Choosing N-representability conditions beyond P, Q and G: 10 electrons in 8 orbitals of the anion [CH-]=C=N with its C1–C2 bond stretched to 3.25 Å

The anion C₂H₂N⁻ (SMILES [CH-]=C=N, with its heavy atoms numbered from the left), with its C1–C2 bond stretched from 1.24 to 3.25 Å. Bond lengths in Å: C2–N 1.29; N–H5 1.03. We keep 10 electrons in 8 localized RHF/def2-SVP orbitals, and freeze the other 12. Filled in the mean field: 1 = σ(N–H5), 2 = sp(N), 3 = π(C2–N), 4 = p(C1), 5 = sp(C1). Empty: 6 = π*(C2–N), 7 = π*′(C2–N), 8 = σ*(N–H5).

H = Σ h_pq E_pq + ½ Σ (pq|rs)(E_pq E_rs − δ_qr E_ps), where E_pq = a_p†a_q + b_p†b_q, and a and b annihilate up and down electrons. Our bounds are for this finite model, defined by these rounded integrals, with h_pq = h_qp, (pq|rs) = (qp|rs) = (rs|pq) and all others zero. Repulsion integrals under 12 were replaced by their mean field. All energies are in millihartree.
h11 = −3734, h22 = −3556, h33 = −3285, h44 = −2048, h55 = −2410, h66 = −2581, h77 = −2729, h88 = −2729, h12 = −207, h13 = 1, h15 = −1, h16 = −217, h18 = −471, h23 = 2, h24 = −11, h25 = −3, h26 = 243, h28 = −96, h35 = −5, h37 = 442, h46 = −43, h57 = 43, h68 = −45, h78 = 2
(11|11) = 712, (11|22) = 498, (11|33) = 474, (11|44) = 114, (11|55) = 121, (11|66) = 355, (11|77) = 402, (11|88) = 651, (22|22) = 681, (22|33) = 502, (22|44) = 117, (22|55) = 124, (22|66) = 389, (22|77) = 433, (22|88) = 483, (33|33) = 528, (33|44) = 130, (33|55) = 140, (33|66) = 417, (33|77) = 483, (33|88) = 441, (44|44) = 486, (44|55) = 474, (44|66) = 164, (44|77) = 151, (44|88) = 110, (55|55) = 577, (55|66) = 177, (55|77) = 164, (55|88) = 116, (66|66) = 555, (66|77) = 490, (66|88) = 324, (77|77) = 537, (77|88) = 372, (88|88) = 658
(12|12) = 40, (13|13) = 28, (16|16) = 33, (17|17) = 16, (18|18) = 160, (23|23) = 44, (26|26) = 69, (27|27) = 31, (28|28) = 32, (37|37) = 137, (38|38) = 16, (45|45) = 80, (46|46) = 12, (67|67) = 23, (68|68) = 12, (78|78) = 12
(11|12) = 52, (11|16) = 87, (11|18) = 45, (11|26) = −45, (11|28) = 38, (11|37) = −118, (11|46) = 27, (11|68) = 17, (22|12) = 27, (22|16) = 38, (22|18) = 132, (22|26) = −122, (22|28) = 20, (22|37) = −134, (22|46) = 29, (22|68) = 30, (33|16) = 21, (33|18) = 105, (33|26) = −36, (33|37) = −73, (33|46) = 31, (33|68) = 26, (44|26) = 13, (44|37) = 19, (44|46) = −45, (44|57) = −13, (55|26) = 14, (55|37) = 23, (55|46) = −42, (55|57) = −17, (66|12) = −29, (66|16) = −39, (66|18) = 58, (66|26) = 45, (66|37) = 61, (66|46) = 44, (66|68) = 12, (77|16) = −13, (77|18) = 84, (77|37) = 24, (77|46) = 38, (77|68) = 18, (88|12) = 46, (88|16) = 81, (88|26) = −55, (88|28) = 34, (88|37) = −119, (88|46) = 24
(12|16) = 14, (12|26) = −13, (12|28) = 31, (12|37) = −29, (13|17) = −19, (13|23) = 14, (13|27) = −15, (13|38) = 17, (13|78) = −14, (16|26) = −27, (16|37) = −46, (17|23) = −14, (17|38) = −13, (17|78) = 12, (18|26) = −32, (18|28) = 12, (18|37) = −50, (18|68) = 36, (23|27) = −33, (23|67) = 13, (26|37) = 70, (28|37) = −18, (37|68) = −15, (38|78) = −13

How cheaply can we bound the energy E of the lowest singlet to within 0.2? The variational 2-RDM (two-electron reduced density matrix) lower bound, or bootstrap, is a semidefinite program. Its unknowns are the one- and two-body moments (expectation values), and it minimizes ⟨H⟩ under conditions that the true state meets. The moments that it finds, the minimizer, need not be those of any state. They can be taken real, and averaged over spin rotations. We start with the sum rules ⟨N⟩ = 10, ⟨E_pq N⟩ = 10⟨E_pq⟩ and ⟨S²⟩ = 0, and with ⟨O†O⟩ ≥ 0 for every O that removes two electrons (the P condition), adds two (Q) or moves one (G). At each step we try further conditions, going on to larger ones, up to a limit, if none gains much. We shortlist them by their results, and from that list keep the cheapest that meets the target, or else the cheapest that gains at least half as much as the best.

For orbital 1, say, α1 = a1†a1, β1 = b1†b1, α1′ = 1 − α1, n1 = E11, m1 = 2 − n1, S1 is its spin, and z1, s1 and d1 project on zero, single and double occupation. A configuration lists the number of electrons in each orbital. The upper bound comes from a trial state, here the lowest singlet eigenvector, at −16762.870. Its main configurations, with their weights rounded down, are 22222000 93.3%, 22022020 1.8%, 21122110 1.6%, 02222002 0.69%, 21222100 0.58%, 12122110 0.50%. Numbers are computed in floating point unless they are called proved. Proved bounds are rounded outwards. Unproved energies and gains can be off by 1 in their last digit, as we round them so that they add up. Working uses the printed numbers, an expectation value given without working uses the unrounded moments, and a 0 may be a small number rounded.

Step 1. P, Q and G give −16768.952, which leaves a gap of 6.082. We show a few of the moments, rounded, in units of 10⁻⁴. We mostly pick ones that differ a lot from the trial state's, or that a test below depends on.
moment | meaning | trial state | minimizer
d8 | σ*(N–H5) doubly occupied | 77 | 109
m1n8 | holes in σ(N–H5) times electrons in σ*(N–H5) | 324 | 432
n6n8 | electrons in π*(C2–N) times electrons in σ*(N–H5) | 17 | 246
n7n8 | electrons in π*′(C2–N) times electrons in σ*(N–H5) | 41 | 283
S3·S8 | spin correlation of π(C2–N) and σ*(N–H5) | 3 | 32
S7·S8 | spin correlation of π*′(C2–N) and σ*(N–H5) | −10 | −38
E81² | a pair from σ(N–H5) to σ*(N–H5) | −1696 | −1892
Against the trial state, the minimizer changes the terms of H that move no electrons by +6.88. Among the others, it saves most on moving a pair from σ(N–H5) to σ*(N–H5) (−3.14), then two electrons from σ(N–H5) and π(C2–N) to π*(C2–N) and π*′(C2–N) (−3.09), then a pair from π(C2–N) to π*′(C2–N) (−1.95).
With K = n6 + n7 + n8 electrons excited, ⟨K(K − 1)⟩/⟨K⟩ would be 1 for double excitations alone. It is 1.03 in the trial state and 1.71 in the minimizer, whose excitations come in larger bunches.

Erdahl's T1 condition is ⟨O†O + OO†⟩ ≥ 0 for any sum O of products of three annihilators. The three-body terms cancel. T2 is like T1, but for products of a creator followed by two annihilators. The negative eigenvalues of the whole T1 matrix, over spin orbitals, add up to −1807 in those units, with most weight on products of the orbitals 138 (15%), 128 (8%), 467 (6%) and 267 (4%). Those of T2 add up to −9194, led by 7†18 (4%), 6†38 (3%), 8†67 (3%) and 6†18 (3%).

To find the numbered tests, we scan thousands of simple inequalities at the minimizer, and pick a few that it breaks, favouring short ones with a large estimated gain.

(1) The spin of σ*(N–H5) can't pair fully with σ(N–H5) and π*′(C2–N) at once. They have spin j ≤ 1, and its product with a spin ½ is at least −(j + 1)/2. So S8·(S1 + S7) ≥ −s8.
⟨s8 + S1·S8 + S7·S8⟩ = 22 + (−7) + (−38) = −23, which is impossible. The trial state gives 15.9.

(2) The spin of π(C2–N) can couple to σ*(N–H5) only while that holds one electron, and S3·S8 is −¾ in a singlet and ¼ in a triplet. So S3·S8 ≤ ¼ s8.
⟨¼ s8 − S3·S8⟩ = ¼(22) − 32 = −26.5, which is impossible. The trial state gives 6.6. Mixing in 26.5/33.1 ≈ 80% of the trial state would repair it, so alone it can close at most that much of the gap.

(3) An odd number of electrons in σ(N–H5), π*′(C2–N) and σ*(N–H5) leaves a net spin. With Y = m1 + n7 − n8 − 1 and T = S1 − S7 − S8, Y + 2Tz is odd, so its square is at least 1, and averaging over rotations gives 3Y² + 4T² ≥ 3.
⟨Y²⟩ = ⟨1 − m1 − n7 + 3 n8 + 2 z1 + 2 d7 + 2 d8 + 2 m1n7 − 2 m1n8 − 2 n7n8⟩ = 10000 − 285 − 719 + 3(239) + 2(106) + 2(223) + 2(109) + 2(216) − 2(432) − 2(283) = 9591
⟨T²⟩ = ⟨¾ s1 + ¾ s7 + ¾ s8 − 2 S1·S7 − 2 S1·S8 + 2 S7·S8⟩ = ¾(73) + ¾(274) + ¾(22) − 2(18) − 2(−7) + 2(−38) ≈ 179
⟨3Y² + 4T² − 3⟩ = 3(9591) + 4(179) − 30000 = −511, which is impossible. The trial state gives 678.

Braces limit O to some orbitals. Three sets in braces give the orbitals for each of O's three factors. Doublet or quartet limits O to that spin. We can ask that a few orbitals have a positive reduced density matrix, with only the electron numbers and spins that the other orbitals can complete. Its higher moments are new unknowns, shared with any other condition on those orbitals. Three-positivity is ⟨O†O⟩ ≥ 0 for every O with terms of degree one and three, with the three-body moments as new unknowns.
A condition's cost is its number of Lagrange multipliers: one for an equation or inequality, and r(r + 1)/2 for each spin block with r rows, which makes 6304 for P, Q and G. Its least eigenvalue is that of its matrix at the current minimizer, in the moments' units, with a row for each distinct product of operators. Its gain is the rise in the bound when we add it and solve again. A density matrix has a row for each allowed state. Higher moments are chosen to make the least eigenvalue as large as possible, even where kept conditions share them.
To search for good orbitals for a type of condition, we estimate the gains of many choices, solve with up to three of the most promising, and list the best. Other candidates may just take the orbitals of a numbered test. In all we solve with 13 conditions, and list 8.
condition | cost | least eigenvalue | gain
(2) alone | 1 | – | 0.147
density matrix of {3,8} | 15 | −13 | 0.147
T2 on {3,8} | 39 | −31 | 0.118
density matrix of {1,7,8} | 105 | −2.7 | 0.290
quartet T2 on {1,2,6,8} | 300 | −35 | 1.300
density matrix of {1,2,6,8} | 902 | −1.7 | 2.548
three-positivity on {1,6,8} | 1094 | −31 | 1.316
T1 on {1,6,7}{6,7,8}{1,2,3,6} | 1126 | −62 | 2.390
We keep quartet T2 on {1,2,6,8}, and the gap falls to 4.782.

Step 2.
moment | meaning | trial state | minimizer
m4 | holes in p(C1) | 8 | 90
z3 | π(C2–N) empty | 196 | 230
m2n8 | holes in sp(N) times electrons in σ*(N–H5) | 35 | 107
n7n8 | electrons in π*′(C2–N) times electrons in σ*(N–H5) | 41 | 249
E61E73 | electrons from σ(N–H5) to π*(C2–N) and from π(C2–N) to π*′(C2–N) | 1367 | 1609
⟨K(K − 1)⟩/⟨K⟩ is 1.54, against 1.03 in the trial state.

The negative eigenvalues of T1 add up to −1296, led by 138 (15%), 467 (6%), 128 (6%) and 367 (5%). Those of T2 add up to −6604, led by 7†18 (4%), 7†38 (3%), 1†48 (3%) and 3†37 (2%).

(4) An odd number of electrons in σ(N–H5), sp(N) and σ*(N–H5) leaves a net spin. With Y = m1 + m2 − n8 − 1 and T = S1 + S2 + S8, Y + 2Tz is odd, so 3Y² + 4T² ≥ 3.
⟨Y²⟩ = ⟨1 − m1 − m2 + 3 n8 + 2 z1 + 2 z2 + 2 d8 + 2 m1m2 − 2 m1n8 − 2 m2n8⟩ = 10000 − 284 − 413 + 3(230) + 2(93) + 2(72) + 2(97) + 2(56) − 2(391) − 2(107) = 9633
⟨T²⟩ = ⟨¾ s1 + ¾ s2 + ¾ s8 + 2 S1·S2 + 2 S1·S8 + 2 S2·S8⟩ = ¾(98) + ¾(268) + ¾(36) + 2(−11) + 2(−9) + 2(−5) = 251.5
⟨3Y² + 4T² − 3⟩ = 3(9633) + 4(251.5) − 30000 = −95, which is impossible. The trial state gives 78. So alone it can close at most 95/173 ≈ 55% of the gap.

(5) This tests the amplitude for moving two electrons from σ(N–H5) and π*′(C2–N) to π(C2–N) and σ*(N–H5) with the T2 operators u = b3†a3a7 and v = b1†a3a8, writing (u,v) for ⟨u†v + vu†⟩.
(u,u) = ⟨α3β3′α7 + α3′β3α7′⟩ = ⟨½ m3 − z3 + ⅔ S3·S7⟩ = ½(703) − 230 + ⅔(−185) ≈ −1.8, which is already impossible
(v,v) = ⟨β1′α3α8 + β1α3′α8′⟩ = ⟨½ m3 − ¼ m1m3 + ¼ m1n8 − ¼ m3n8 + ⅓ S1·S3 + ⅓ S1·S8 + ⅓ S3·S8⟩ = ½(703) − ¼(189) + ¼(391) − ¼(222) + ⅓(−13) + ⅓(−9) + ⅓(18) ≈ 345
(u,v) = ⟨−a8†b3†b1a7⟩ = ⟨−⅓ E31E87 − ⅙ E81E37⟩ = −⅓(307) − ⅙(−221) = −65.5
For O = 5u + v, (O,O) = 25(−1.8) + 345 + 10(−65.5) = −355, which is impossible. The trial state gives 150. So alone it can close at most 355/505 ≈ 70% of the gap.

We solve with 12 conditions, and list 9.
condition | cost | least eigenvalue | gain
(4) alone | 1 | – | 0.029
(5) alone | 1 | – | 0.140
T2 on {1,3}†{3}{7,8} | 46 | −14 | 0.141
(4) for every choice of orbitals | 56 | – | 0.038
quartet T2 on {1,3,7,8} | 300 | −31 | 0.724
doublet T1 on {1,2,3,7,8} | 820 | −33 | 1.003
density matrix of {1,2,6,8} | 902 | −0.92 | 1.248
density matrix of {1,3,7,8} | 902 | −1.2 | 1.282
T1 on {2,3,7}{1,6,7,8}{1,6,7,8} | 1110 | −44 | 1.373
We keep quartet T2 on {1,3,7,8}, and the gap falls to 4.058.

Step 3.
moment | meaning | trial state | minimizer
m4 | holes in p(C1) | 8 | 101
m1n8 | holes in σ(N–H5) times electrons in σ*(N–H5) | 324 | 375
n6n8 | electrons in π*(C2–N) times electrons in σ*(N–H5) | 17 | 161
n7n8 | electrons in π*′(C2–N) times electrons in σ*(N–H5) | 41 | 158
E61E73 | electrons from σ(N–H5) to π*(C2–N) and from π(C2–N) to π*′(C2–N) | 1367 | 1586
⟨K(K − 1)⟩/⟨K⟩ is 1.41, against 1.03 in the trial state.

The negative eigenvalues of T1 add up to −1031, led by 138 (12%), 128 (8%), 178 (6%) and 267 (4%). Those of T2 add up to −5087, led by 7†18 (3%), 1†48 (3%), 6†18 (3%) and 3†26 (2%).

(6) This tests the amplitude for moving two electrons from σ(N–H5) and π(C2–N) to π*(C2–N) and π*′(C2–N) with the T2 operators u = b7†a1a8, v = b8†a3a8, w = b3†a6a8 and x = b6†a1a7.
(u,u) = ⟨α1β7′α8 + α1′β7α8′⟩ = ⟨½ n8 + ¼ m1n7 − ¼ m1n8 − ¼ n7n8 + ⅓ S1·S7 + ⅓ S1·S8 + ⅓ S7·S8⟩ = 12
(v,v) = ⟨α3α8β8′ + α3′α8′β8⟩ = ⟨½ n8 − d8 + ⅔ S3·S8⟩ = 30
(w,w) = ⟨β3′α6α8 + β3α6′α8′⟩ = ⟨1 − ½ m3 − ½ n6 − ½ n8 + ¼ m3n6 + ¼ m3n8 + ¼ n6n8 + ⅓ S3·S6 + ⅓ S3·S8 + ⅓ S6·S8⟩ = 9425
(x,x) = ⟨α1β6′α7 + α1′β6α7′⟩ = ⟨½ n7 + ¼ m1n6 − ¼ m1n7 − ¼ n6n7 + ⅓ S1·S6 + ⅓ S1·S7 + ⅓ S6·S7⟩ = 286
(u,v) = ⟨−a1†b8†b7a3⟩ = ⟨−⅓ E13E87 − ⅙ E83E17⟩ = −14
(u,w) = ⟨−a6†b7†b3a1⟩ = ⟨−⅓ E61E73 − ⅙ E71E63⟩ = −402
(u,x) = ⟨−a8†b6†b7a7⟩ = ⟨−½ E67E87⟩ = −20
(v,w) = ⟨−a6†b8†b3a3⟩ = ⟨−½ E63E83⟩ = 65
(v,x) = 0
(w,x) = 0
For O = 20u + 6v + w + x, (O,O) = 400(12) + 36(30) + 9425 + 286 + 240(−14) + 40(−402) + 40(−20) + 12(65) + 12(0) + 2(0) = −3869, which is impossible. The trial state gives 4762. So alone it can close at most 3869/8631 ≈ 45% of the gap.

We solve with 12 conditions, and list 7.
condition | cost | least eigenvalue | gain
(6) alone | 1 | – | 0.047
quartet T2 on {1,3,6,7} | 300 | −10 | 0.083
doublet T1 on {1,7}{7,8}{1,2,3,6} | 351 | −17 | 0.201
T2 on {1,6,8} | 423 | −13 | 0.097
density matrix of {1,2,6,8} | 902 | −0.90 | 1.160
T1 on {2,3,7}{1,6,7,8}{1,6,7,8} | 1110 | −22 | 0.794
T1 on {1,7}{2,3,6,7}{1,2,3,7,8} | 1171 | −22 | 0.619
We keep the density matrix of {1,2,6,8}, and the gap falls to 2.898.

Step 4.
moment | meaning | trial state | minimizer
m4 | holes in p(C1) | 8 | 38
m3n8 | holes in π(C2–N) times electrons in σ*(N–H5) | 44 | 120
n7n8 | electrons in π*′(C2–N) times electrons in σ*(N–H5) | 41 | 133
E73² | a pair from π(C2–N) to π*′(C2–N) | −2589 | −2711
E62E73 | electrons from sp(N) to π*(C2–N) and from π(C2–N) to π*′(C2–N) | −2483 | −2594
Against the trial state, the minimizer changes the terms of H that move no electrons by +6.94. Among the others, it saves most on moving a pair from π(C2–N) to π*′(C2–N) (−1.68), then two electrons from sp(N) and π(C2–N) to π*(C2–N) and π*′(C2–N) (−1.56), then a pair from sp(N) to π*(C2–N) (−0.90).
⟨K(K − 1)⟩/⟨K⟩ is 1.21, against 1.03 in the trial state.

The negative eigenvalues of T1 add up to −495, led by 138 (15%), 267 (8%), 367 (7%) and 128 (6%). Those of T2 add up to −2356, led by 7†18 (5%), 3†26 (4%), 3†37 (3%) and 2†37 (3%).

T2′ extends T2 by letting each of its two squares add its own single annihilators, on any of the same orbitals, to O.
We solve with 18 conditions, and list 10.
condition | cost | least eigenvalue | gain
T2 on {1,2} | 39 | 16 | 0.000
quartet T2 on {2,3,7,8} | 300 | −6.3 | 0.089
T2 on {1,2,7,8}†{3,7,8}{3,7,8} | 744 | −12 | 0.138
doublet T1 on {3,7}{1,2,6,7}{1,6,7,8} | 861 | −17 | 0.469
density matrix of {1,3,7,8} | 902 | −0.37 | 0.724
three-positivity on {2,3,7} | 1094 | −2.0 | 0.019
T1 on {2,3,7}{1,6,7,8}{1,6,7,8} | 1110 | −17 | 0.404
T2′ on {1,3,7,8}†{1,7,8}{1,3,7,8} | 2646 | −11 | 0.305
T2 on {1,2,3,6,7,8}†{1,3}{3,7,8} | 2676 | −10 | 0.138
T1 on {1,2,3,6,7,8} | 2695 | −22 | 0.805
We keep doublet T1 on {3,7}{1,2,6,7}{1,6,7,8}, and the gap falls to 2.429.

Step 5.
moment | meaning | trial state | minimizer
m4 | holes in p(C1) | 8 | 33
n6 | electrons in π*(C2–N) | 439 | 494
n7 | electrons in π*′(C2–N) | 655 | 710
E73² | a pair from π(C2–N) to π*′(C2–N) | −2589 | −2691
E62E73 | electrons from sp(N) to π*(C2–N) and from π(C2–N) to π*′(C2–N) | −2483 | −2597

The negative eigenvalues of T1 add up to −253, led by 467 (9%), 267 (8%), 128 (7%) and 168 (5%). Those of T2 add up to −1363, led by 7†18 (4%), 7†37 (3%), 2†47 (3%) and 1†17 (2%).

We solve with 19 conditions, and list 12. From a long list like this one we also drop some at random, but never the best of all.
condition | cost | least eigenvalue | gain
T2 on {1,6,8}†{3,7}{1,6,8} | 837 | −5.3 | 0.066
density matrix of {1,3,7,8} | 902 | −0.18 | 0.417
density matrices of {1,3,7,8} and {2,3,7,8} | 1804 | −0.24 | 0.499
doublet T1 on {1,6,7,8}{2,3,6,8}{1,2,3,7,8} | 2211 | −8.4 | 0.250
T1 on {1,2,3,6,7,8} | 2695 | −9.2 | 0.336
quartet T2 on {1,2,3,6,7,8}†{1,4,6,7,8}{3,4,6,7,8} | 4095 | −5.9 | 0.266
doublet T1 on {1,2,3,8}{1,3,4,6,7}{2,3,4,6,7,8} | 5253 | −9.9 | 0.384
quartet T2 on {1,2,3,7,8}†{1,3,4,6,7,8}{2,3,4,6,7,8} | 5565 | −7.5 | 0.501
T1 on {1,2,3,4,6,7,8} | 6958 | −12 | 0.596
all of T1 | 15792 | −12 | 0.597
T2′ on {1,2,3,4,6,7,8}†{1,2,3,7,8}{1,2,3,6,7,8} | 39235 | −31 | 2.097
T2 on {1,2,3,4,6,7,8}†{1,3,7,8}{2,3,4,6,7,8} | 45402 | −21 | 1.311
We keep T2′ on {1,2,3,4,6,7,8}†{1,2,3,7,8}{1,2,3,6,7,8}, and the gap falls to 0.332.

In one more step we solve with 4 conditions, but the one that we would keep narrows the gap by only 2%. We stop without it.

These five additions cost 41598, and fall short of the target. Leaving out each addition in turn would lose 0.000, 0.000, 0.015, 0.000 and 2.097. For comparison, P, Q and G would leave 2.098 with all of T1 at a cost of 15792, or 0.241 with all of T2′ at a cost of 164856.

For the conditions that we kept, the Lagrange multipliers write H as a constant plus terms with nonnegative expectation values (a sum-of-squares certificate, too long to print). Rounding them and the trial state, checking in exact arithmetic and rounding the result outwards proves −16763.202 ≤ E ≤ −16762.869.
Evaluating the certificate in the trial state shows where the remaining gap is, rounded so as to add up: 0.016 in Q, 0.047 in G, 0.013 in the density matrix of {1,2,6,8} and 0.256 in T2′ on {1,2,3,4,6,7,8}†{1,2,3,7,8}{1,2,3,6,7,8}. The other conditions have under 0.001 each.